The anatomy of a DQG certificate for 1,3,5-triazine (C₃H₃N₃), (6e, 6o)

The model geometry is planar D3h, with these bond lengths in Å: C1–N1, C1–N3, C2–N1, C2–N2, C3–N2, C3–N3 1.32; C1–H1, C2–H2, C3–H3 1.08. Angle: N3–C1–N1 125°. H is the Coulomb Hamiltonian of 6 electrons in the 6 natural orbitals of a ¹A₁ CASSCF/cc-pVDZ solution, with 18 inner orbitals (11 a₁, 7 b₂) kept full. This finite model is defined by its integrals in double precision, and its lower bounds say nothing about the continuum.

Orbitals (C2v labels; main atomic weights):
1 (b₁): π(C–N); N 2p 51%, C 2p 49%
2 (a₂): π(C2–N1, C3–N3); N1/N3 2p 58%, C2/C3 2p 41%
3 (b₁): π(C–N); N2 2p 39%, C1 2p 27%, N1/N3 2p 19%
4 (a₂): π*(C2–N1, C3–N3); C2/C3 2p 58%, N1/N3 2p 41%
5 (b₁): π*(C–N); C1 2p 39%, N2 2p 27%, C2/C3 2p 19%
6 (b₁): π*(C–N); C 2p 50%, N 2p 49%

The determinant Φ with occupations |222000⟩ lies at −278.7149 hartree. E is H's lowest singlet eigenvalue, in millihartree (mEh) from there, and −E will be called the correlation energy. Which spin and symmetry blocks of the D, Q and G conditions carry the lower bound, and which squares hold its slack?

Energy bounds are rounded outwards (lower ones down, upper ones up). The gaps and percentages that follow come from the printed numbers, except the channels' shares in Φ and Ψ, which are rounded to add up to 100%.

⟨H⟩ is linear in the one- and two-electron density matrices (the moments), so its minimum under conditions that every state obeys is a lower bound, here certified in interval arithmetic. The minimizing moments are called the optimum. With annihilators a, occupations n = a†a and their total N, ⟨B†B⟩ ≥ 0 for any linear combination B of monomials aa (D), a†a† (Q) or a†a (G). For aaa (T1) or a†aa (T2), the three-electron terms cancel in ⟨B†B + BB†⟩ ≥ 0. T2′ is ⟨B†B + CC†⟩ ≥ 0, where C is of type a†aa and B adds single annihilators to it. The moments are spin-invariant, and obey the sum rules ⟨X(N − 6)⟩ = ⟨XS_z⟩ = 0 for X = 1 or a†a. So the 6 electrons form 6 singlet and 9 triplet pairs, as do the 6 holes. The singlet operators are P(p,q) = (a_p↑a_q↓ + a_q↑a_p↓)/√2, P(p,p) = a_p↑a_p↓ and C(p,q) = (a†_p↑a_q↑ + a†_p↓a_q↓)/√2, and the triplets are represented by R(p,q) = a_p↑a_q↑ and M(p,q) = a†_p↑a_q↓. Each condition thus splits into a singlet and a triplet channel, which are matrices with a row for each operator.

Full CI (95 ¹A₁ functions) gives a state Ψ with the leading weights |222000⟩ 0.892, |211110⟩ 0.028, |202200⟩ 0.020, |220020⟩ 0.020, |112101⟩ 0.013, |121011⟩ 0.013 and occupations 1.961, 1.907, 1.907, 0.092, 0.092, 0.040. Ψ proves E ≤ −81.601 and is numerically exact, so a lower bound's gap to that is its own slack. DQG gives E ≥ −96.27 in 0.06 s, a gap of 14.669 mEh, or 18% of the correlation energy.

The multipliers found write H − L = Σ w B†B, with L the bound and w ≥ 0 in mEh, up to the sum rules and the spin average. So in Φ the squares add up to −L = 96.27 mEh. These are the largest, with the leading terms of each normalized B (all such details are uncertified).
block | terms of B that annihilate Φ | its other terms | w | ⟨B†B⟩ in Φ | product
G triplet A₁ | 0.66 M(1,6) + 0.50 M(2,4) − 0.50 M(3,5) + … | −0.17 M(4,2) + 0.17 M(5,3) − 0.08 M(6,1) | 329 | 0.064 | 21.1
G singlet A₁ | 0.44 C(5,6) − 0.41 C(1,3) − 0.41 C(2,4) + … | 0.14 C(2,2) − 0.14 C(3,3) − 0.10 C(4,2) − 0.10 C(5,3) + 0.04 C(6,3) + … | 559 | 0.022 | 12.3
G singlet B₂ | 0.44 C(4,6) + 0.41 C(1,2) − 0.41 C(2,5) + … | 0.10 C(4,3) − 0.10 C(5,2) − 0.04 C(6,2) − 0.03 C(4,1) | 559 | 0.022 | 12.3
Q singlet A₁ | 0.65 P†(1,1) + 0.51 P†(2,2) + 0.51 P†(3,3) + … | 0.14 P†(4,4) + 0.14 P†(5,5) + 0.09 P†(6,6) | 222 | 0.049 | 10.9
That is 59% of the sum.

In Ψ they add up to the gap, and the bound would be exact if every B annihilated Ψ. These are the largest there.
block | terms of B that annihilate Φ | its other terms | w | ⟨B†B⟩ in Ψ | product
G singlet A₁ | 0.44 C(5,6) − 0.41 C(1,3) − 0.41 C(2,4) + … | 0.14 C(2,2) − 0.14 C(3,3) − 0.10 C(4,2) − 0.10 C(5,3) + 0.04 C(6,3) + … | 559 | 0.0020 | 1.12
G singlet B₂ | 0.44 C(4,6) + 0.41 C(1,2) − 0.41 C(2,5) + … | 0.10 C(4,3) − 0.10 C(5,2) − 0.04 C(6,2) − 0.03 C(4,1) | 559 | 0.0020 | 1.12
G triplet A₁ | 0.58 M(1,5) − 0.49 M(3,6) + 0.39 M(1,3) + … | 0.08 M(6,3) − 0.08 M(5,1) | 235 | 0.0043 | 1.01
G triplet B₂ | 0.58 M(1,4) + 0.49 M(2,6) − 0.39 M(1,2) + … | −0.08 M(6,2) − 0.08 M(4,1) | 235 | 0.0043 | 1.01
That is 29% of the sum.

Each channel's share of those two sums, over all its squares before rounding, and the bound without it:
channel | rows | in Φ | in Ψ | E ≥ without it | factor on the gap
D singlet | 21 | 19% | 16% | −101.19 | ×1.34
D triplet | 15 | < 1% | 6% | −96.27 | ×1.00
Q singlet | 21 | 19% | 14% | −100.39 | ×1.28
Q triplet | 15 | < 1% | < 1% | −96.27 | ×1.00
G singlet | 36 | 32% | 25% | −220.3 | ×9.46
G triplet | 36 | 30% | 39% | −109.9 | ×1.93

Without the G singlet, the optimum violates G, for example on orbitals 1 [π(C–N)], 2 [π(C2–N1, C3–N3)], 4 [π*(C2–N1, C3–N3)] and 6 [π*(C–N)]. Take B₁ = a†₄↓a₆↓ and B₂ = a†₁↑a₂↑.
rounded mean of | Ψ | optimum
B₁†B₁ = (1−n₄↓)n₆↓ = n₆↓ − n₄↓n₆↓ | 0.019 | 0.039
B₂†B₂ = (1−n₁↑)n₂↑ = n₂↑ − n₁↑n₂↑ | 0.018 | 0.039
B₁†B₂ = a†₆↓a₄↓a†₁↑a₂↑ = a†₁↑a†₆↓a₄↓a₂↑ | −0.004 | −0.134
In the last column the cross term's size exceeds the Cauchy–Schwarz limit √(0.039×0.039) = 0.039. For B = B₁ + B₂, ⟨B†B⟩ = 0.039 + 0.039 − 2×0.134 = −0.190, against 0.029 in Ψ.

Without the G triplet, the optimum violates G, for example on orbitals 1, 3 [π(C–N)]. Take B₁ = a†₃↑a₁↓ and B₂ = a†₁↑a₃↓.
rounded mean of | Ψ | optimum
B₁†B₁ = n₁↓(1−n₃↑) = n₁↓ − n₁↓n₃↑ | 0.039 | 0.030
B₂†B₂ = (1−n₁↑)n₃↓ = n₃↓ − n₁↑n₃↓ | 0.012 | 0.002
B₁†B₂ = a†₁↓a₃↑a†₁↑a₃↓ = −a†₁↑a†₁↓a₃↓a₃↑ | −0.009 | −0.015
In the last column the cross term's size exceeds the Cauchy–Schwarz limit √(0.030×0.002) = 0.008. For B = B₁ + 2B₂, ⟨B†B⟩ = 0.030 + 4×0.002 − 4×0.015 = −0.022, against 0.051 in Ψ.

Without the D singlet, the optimum violates D, for example on orbitals 2 [π(C2–N1, C3–N3)], 4 [π*(C2–N1, C3–N3)] and 5 [π*(C–N)]. Take B₁ = a₂↓a₂↑, B₂ = a₄↓a₄↑ and B₃ = a₅↓a₅↑.
rounded mean of | Ψ | optimum
B₁†B₁ = n₂↑n₂↓ | 0.932 | 0.937
B₂†B₂ = n₄↑n₄↓ | 0.025 | 0.026
B₃†B₃ = n₅↑n₅↓ | 0.025 | 0.026
B₁†B₂ = a†₂↑a†₂↓a₄↓a₄↑ | −0.140 | −0.147
B₁†B₃ = a†₂↑a†₂↓a₅↓a₅↑ | −0.031 | −0.060
B₂†B₃ = a†₄↑a†₄↓a₅↓a₅↑ | 0.010 | −0.007
For B = B₁ + 5B₂ + 3B₃, the last column gives ⟨B†B⟩ = 0.937 + 25×0.026 + 9×0.026 − 10×0.147 − 6×0.060 − 30×0.007 = −0.219, against 0.496 in Ψ.

Without the Q singlet, the optimum violates Q, for example on orbitals 1 [π(C–N)], 2 [π(C2–N1, C3–N3)] and 4 [π*(C2–N1, C3–N3)]. Take B₁ = a†₄↑a†₄↓, B₂ = a†₂↑a†₂↓ and B₃ = a†₁↑a†₁↓.
rounded mean of | Ψ | optimum
B₁†B₁ = (1−n₄↑)(1−n₄↓) = 1 − n₄↑ − n₄↓ + n₄↑n₄↓ | 0.9323 | 0.9366
B₂†B₂ = (1−n₂↑)(1−n₂↓) = 1 − n₂↑ − n₂↓ + n₂↑n₂↓ | 0.0247 | 0.0271
B₃†B₃ = (1−n₁↑)(1−n₁↓) = 1 − n₁↑ − n₁↓ + n₁↑n₁↓ | 0.0058 | 0.0158
B₁†B₂ = a₄↓a₄↑a†₂↑a†₂↓ = a†₂↑a†₂↓a₄↓a₄↑ | −0.1404 | −0.1440
B₁†B₃ = a₄↓a₄↑a†₁↑a†₁↓ = a†₁↑a†₁↓a₄↓a₄↑ | −0.0408 | −0.0878
B₂†B₃ = a₂↓a₂↑a†₁↑a†₁↓ = a†₁↑a†₁↓a₂↓a₂↑ | 0.0088 | 0.0040
For B = B₁ + 4B₂ + 3B₃, the last column gives ⟨B†B⟩ = 0.9366 + 16×0.0271 + 9×0.0158 − 8×0.1440 − 6×0.0878 + 24×0.0040 = −0.0704, against 0.2229 in Ψ.

Dropping a single symmetry block of G gives these lower bounds, and factors on the gap.
symmetry | rows | singlet | triplet
A₁ | 20 | −163.8 (×5.60) | −108.6 (×1.84)
B₂ | 16 | −142.9 (×4.18) | −98.53 (×1.15)

Adding three-index channels to DQG, one at a time:
added | rows | E ≥ | gap closed | seconds
T1 doublet | 70 | −84.70 | 79% | 0.09
T1 quartet | 20 | −92.80 | 24% | 0.07
T2′ doublet | 222 | −82.142 | 96% | 0.3
T2′ quartet | 90 | −86.94 | 64% | 0.1
all four | 402 | −82.112 | 97% | 0.5